Spectral gap of a quantum graph with 13 vertices and 20 wires

The wires are AB, AD, AK, BC, BF, CD, CE, CL, DF, DG, EH, EJ, FJ, GI, GJ, HK, HL, IJ, IL, KM of length 1. The Hamiltonian is −d²/dx², with ψ continuous and outgoing slopes that add up to zero at each vertex, so λ₁ = 0. Bound the gap λ₂. How far does it fall when a wire is cut at its midpoint?

Bounds are rounded outwards (lower ones down, upper ones up). Percentages and ratios come from the printed bounds.

Cutting KM disconnects the graph, so rearrangement compares it only with an interval of the same length 20 (Nicaise): λ₂ ≥ π²/400 ≥ 0.0246.

From above, take ψ linear on each wire, with A = 3, B = 0, C = −1, D = −1, E = −1, F = −2, G = −4, H = 3, I = −4, J = −4, K = 8, L = −1, M = 11.

wire | ℓ | ∫ψ′² | ∫ψ | ∫ψ²
AB | 1 | 9 | 3/2 | 3
AD | 1 | 16 | 1 | 7/3
AK | 1 | 25 | 11/2 | 97/3
BC | 1 | 1 | −1/2 | 1/3
BF | 1 | 4 | −1 | 4/3
CD | 1 | 0 | −1 | 1
CE | 1 | 0 | −1 | 1
CL | 1 | 0 | −1 | 1
DF | 1 | 1 | −3/2 | 7/3
DG | 1 | 9 | −5/2 | 7
EH | 1 | 16 | 1 | 7/3
EJ | 1 | 9 | −5/2 | 7
FJ | 1 | 4 | −3 | 28/3
GI | 1 | 0 | −4 | 16
GJ | 1 | 0 | −4 | 16
HK | 1 | 25 | 11/2 | 97/3
HL | 1 | 16 | 1 | 7/3
IJ | 1 | 0 | −4 | 16
IL | 1 | 9 | −5/2 | 7
KM | 1 | 9 | 19/2 | 91
all | 20 | 153 | −7/2 | 251

With its mean removed, λ₂ ≤ 153/(251 − (−7/2)²/20) = 4080/6677 ≤ 0.6111.

On all such functions, ∫ψ′² − 0.6∫ψ² has the diagonal (2.4, 2.4, 3.2, 3.2, 2.4, 2.4, 2.4, 2.4, 2.4, 3.2, 2.4, 2.4, 0.8) and the off-diagonals −1.1 for ℓ = 1. Of its pivots 2.40, 1.90, 2.56, 1.80, 1.73, −0.492, 4.78, 2.03, 2.11, 6.11, 1.55, 1.85, 0.013, one is negative, so these functions' gap exceeds 0.6. The rest of a general ψ vanishes at the vertices, adds its energy without a cross term, and costs at least π². By Cauchy–Schwarz, 1/λ₂ ≤ 1/0.6 + 1/π², so λ₂ ≥ 0.5656. Dividing the wires into equal elements, the same two arguments give:

length | nodes | lower | upper | width/upper | time
1 | 13 | 0.571 | 0.607 | 5.9% | 2 ms
1/2 | 33 | 0.5768 | 0.5855 | 1.5% | 3 ms
1/4 | 73 | 0.5780 | 0.5802 | 0.38% | 5 ms
1/8 | 153 | 0.57830 | 0.57884 | 0.093% | 20 ms

On a wire of length ℓ, a solution of energy k² is fixed by its end values, which allows an exact count. The number of levels below k² is Σ⌊kℓ/π⌋ plus the number of negative Gaussian pivots of the vertex matrix with diagonal Σ cot kℓ and off-diagonals −1/sin kℓ.

Here every kℓ is below π, so only the pivots count.

k | pivots, A to M | count
0.76052 | 3.15, 2.49, 3.36, 2.35, 2.26, −0.750, 5.88, 2.64, 2.75, 7.70, 2.01, 2.41, 3.9×10⁻⁵ | 1
0.76053 | 3.15, 2.49, 3.36, 2.35, 2.26, −0.751, 5.88, 2.64, 2.75, 7.70, 2.01, 2.41, −4.8×10⁻⁶ | 2

The count alone gives 0.578390 ≤ λ₂ ≤ 0.578406, and its lower bound is 24 times the first one.

A cut only removes a constraint, so it cannot raise λ₂. The same count is repeated for each wire that lies on a loop.

cut | trial ψ at its vertices | new λ₂ ≥ | new λ₂ ≤ | change of midpoint
AK | 3, 8 | 0.27501 | 0.27502 | −52%
HK | 3, 8 | 0.28002 | 0.28003 | −52%
AD | 3, −1 | 0.40682 | 0.40683 | −30%
EH | −1, 3 | 0.42395 | 0.42396 | −27%
HL | 3, −1 | 0.41921 | 0.41922 | −28%
AB | 3, 0 | 0.46009 | 0.46010 | −20%
DG | −1, −4 | 0.45200 | 0.45202 | −22%
EJ | −1, −4 | 0.44689 | 0.44690 | −23%
IL | −4, −1 | 0.42719 | 0.42720 | −26%
BF | 0, −2 | 0.50362 | 0.50363 | −13%
FJ | −2, −4 | 0.49606 | 0.49607 | −14%
BC | 0, −1 | 0.54727 | 0.54728 | −5.4%
DF | −1, −2 | 0.56723 | 0.56724 | −1.9%
CD | −1, −1 | 0.57299 | 0.57300 | −0.93%
CE | −1, −1 | 0.57624 | 0.57625 | −0.37%
CL | −1, −1 | 0.57264 | 0.57265 | −0.99%
GI | −4, −4 | 0.57748 | 0.57749 | −0.16%
GJ | −4, −4 | 0.57665 | 0.57666 | −0.30%
IJ | −4, −4 | 0.57801 | 0.57802 | −0.07%

Among these, the largest fall is 52%, for AK.